Bose–Hubbard model on the zigzag chain at fixed chemical potential: moment bootstrap

Each site of the infinite zigzag chain (short bonds join i to i + 1, and long bonds i to i + 2) holds any number of bosons, n = b†b. A site has 2 short bonds and 2 long bonds.
H = −Σ_short (b_i†b_j + h.c.) − ¼ Σ_long (b_i†b_j + h.c.) + 4 Σ n_i(n_i − 1) − 3 Σ n_i.
Bound e, the lowest energy per site over all particle numbers.

Bounds and proved ranges are rounded outwards (lower ends down, upper ends up). Gaps come from the rounded bounds.

For a first lower bound, dropping (b_i − b_j)†(b_i − b_j) ≥ 0 from every bond leaves 4n(n − 1) − (11/2)n on each site. For n = 0, 1, 2, … this convex function starts 0, −11/2, −3, 15/2, so e ≥ −11/2.

Trial states give the upper bounds −3.438 from a mean-field product with ⟨n⟩ = 1.03 and |⟨b⟩| = 0.79; −3.562 from a product of clusters of 4 sites; −3.590, −3.662, −3.669 and −3.670 from matrix-product states of bond dimension 2, 4, 8 and 12.

The bootstrap works with the moments of a large periodic lattice's ground state, which stays a ground state when averaged over the space group, complex conjugation and the global phase. Let 1 be a neighbour of site 0 across a short bond and 2 be a neighbour across a long bond, and average over the choices. Then
e = −3⟨n⟩ + 4⟨b†²b²⟩ − 2⟨b₀†b₁⟩ − ½⟨b₀†b₂⟩.
Minimizing this under constraints that the ground state obeys gives a lower bound. For any operators O, the matrix ⟨O†O′⟩ is positive (positivity), and ⟨[H, O]⟩ = 0 (stationarity). As no O can lower the energy, the matrix G(O, O′) = ½⟨O†[H, O′] + O′†[H, O]⟩ is positive too (stability). For example,
G(b, b) = 3⟨n⟩ − 8⟨b†²b²⟩ + 2⟨b₀†b₁⟩ + ½⟨b₀†b₂⟩
G(b†, b†) = −3 + 13⟨n⟩ + 8⟨b†²b²⟩ − 2⟨b₀†b₁⟩ − ½⟨b₀†b₂⟩
G(n, n) = 2⟨b₀†b₁⟩ + ½⟨b₀†b₂⟩
G(b², b²) = −2⟨b†²b²⟩ − 16⟨b†³b³⟩ + 4⟨b₀†²b₀b₁⟩ + ⟨b₀†²b₀b₂⟩
G(b†b², b†b²) = −5⟨b†²b²⟩ − 21⟨b†³b³⟩ − 8⟨b†⁴b⁴⟩ + 4⟨b₀†²b₀b₁⟩ + ⟨b₀†²b₀b₂⟩ + 2⟨b₀†³b₀²b₁⟩ + ½⟨b₀†³b₀²b₂⟩
G(b†², b†²) = 4 + 104⟨n⟩ + 98⟨b†²b²⟩ + 16⟨b†³b³⟩ − 8⟨b₀†b₁⟩ − 2⟨b₀†b₂⟩ − 4⟨b₀†²b₀b₁⟩ − ⟨b₀†²b₀b₂⟩
G(b, b†b²) = −5⟨b†²b²⟩ − 8⟨b†³b³⟩ + 2⟨b₀†²b₀b₁⟩ + ½⟨b₀†²b₀b₂⟩

The first rung is positivity for the operators 1, b₀², b₀³, and b, b† and n on site 0 and its 4 neighbours. Later rungs add stationarity and stability, which grow with the moments in use, and these groups of operators with their adjoints (not counting any that the first rung has):
hops (8 operators): b_i†b_j, n_j on bonds at site 0
far (48 operators): b within seven steps
two-step (20 operators): b_i†b_k for two-step paths that contain site 0, other than the hops
cubics (42 operators): b_i, n_i b_i, n_i b_j, b_i†b_j² on the hops' bonds
pairs (17 operators): b_i², b_i b_j there
quartics (25 operators): b_i†²b_i², b_i†²b_i b_j, n_i n_j there
integers: ⟨O†(n₀ − m)(n₀ − m − 1)O′⟩ is positive, for m = 0…3 and O of degree 2 or less
Each dual certificate is checked in interval arithmetic. Its residual is controlled by a priori bounds ⟨b†ᵏbᵏ⟩ ≤ 1.7, 1.2, 0.57, 0.41, … for k = 1, 2, …, which follow from G(bᵏ, bᵏ) ≥ 0.

Each row keeps the earlier constraints. Where there was a choice, the first column shows the gap that each candidate would leave, and the best was taken. Gaps to −3.670 are relative to the size of the best trial state's hopping energy, which is 1.44.
gap if added | added | moments | largest matrix | e ≥ | gap | seconds (other candidates excluded)
– | first rung | 11 | 6 | −5.641 | 137% | 0.03
– | stationarity and stability | 17 | 6 | −5.641 | 137% | 0.02
hops 22%, far 137%, two-step 34%, cubics 22%, pairs 137%, quartics 99%, integers 127% | cubics | 95 | 26 | −3.981 | 22% | 0.06
hops 14%, far 21%, two-step 15%, pairs 19%, quartics 12%, integers 16% | quartics | 188 | 31 | −3.849 | 12% | 0.1
hops 8.8%, far 11%, two-step 7.9%, pairs 12%, integers 12% | two-step | 588 | 51 | −3.784 | 7.9% | 0.7
hops 5.8%, far 6.5%, pairs 7.8%, integers 7.8% | hops | 589 | 59 | −3.754 | 5.8% | 0.8
far 4.4%, pairs 5.8%, integers 5.7% | far | 1170 | 59 | −3.733 | 4.4% | 4
pairs 4.3%, integers 4.2% | integers | 1191 | 59 | −3.731 | 4.2% | 6
– | pairs | 1191 | 59 | −3.730 | 4.2% | 7
The last rung has 175 stationarity equations. Its gap is 13% without stability, 7.4%* without quartics, 6.3% without cubics, 6.2% without hops, 5.6% without far, 5.6% without two-step, 4.4% without stationarity, 4.3% without integers and still 4.2% without pairs. An asterisk means that the solver stalled short of the optimum, and the entry is the best that was certified with those constraints or some of them.

Some optimal moments of the first and last rungs follow. They are uncertified, and quantities at an optimum use their unrounded values. Extremizing a moment on the last rung, with the energy held below the best trial state's, proves a range for it. A dash marks a first-rung moment that isn't in e, or a range that wasn't calculated.
moment | first rung | last rung | proved range
⟨n⟩ | 1.19 | 1.04 | 0.95 to 1.14
⟨b†²b²⟩ | 0.22 | 0.26 | 0.15 to 0.41
⟨b₀†b₁⟩ | 1.19 | 0.68 | 0.55 to 0.80
⟨b₀†b₂⟩ | 1.187 | 0.573 | –
⟨n₀n₁⟩ | – | 1.015 | –
⟨b†³b³⟩ | – | 0.015 | –
At the last optimum, G(b, b†b²)² ≤ G(b, b) G(b†b², b†b²) reads 0.370² ≤ 2.70 × 0.572. The bounds leave open whether the density is exactly 1. In all, −3.730 ≤ e ≤ −3.670. Fitted to the last rung's moments, the operator A ≈ b₀ + 1.57n₀b₀ − 0.73 Σ_short b_j + 0.43 Σ_long b_j − 0.0089n₀ Σ_short b_j − 0.061n₀ Σ_long b_j − 1.41 Σ_short n_j b_j + 0.4 Σ_long n_j b_j has ⟨A†A⟩ = 0.0055 before rounding, against 1.0 for its first term alone, so its square is a nearly tight constraint.

With stationarity, stability, cubics, quartics and two-step added, at other chemical potentials:
coefficient of Σ n | e ≥ | trial state's e | ⟨n⟩
1 | −0.470 | −0.419 | 0.35 to 0.63
−1 | −1.88 | −1.75 | 0.68 to 1.00
−5 | −6.09 | −5.93 | 1.09 to 1.47
−7 | −8.97 | −8.76 | 1.36 to 1.75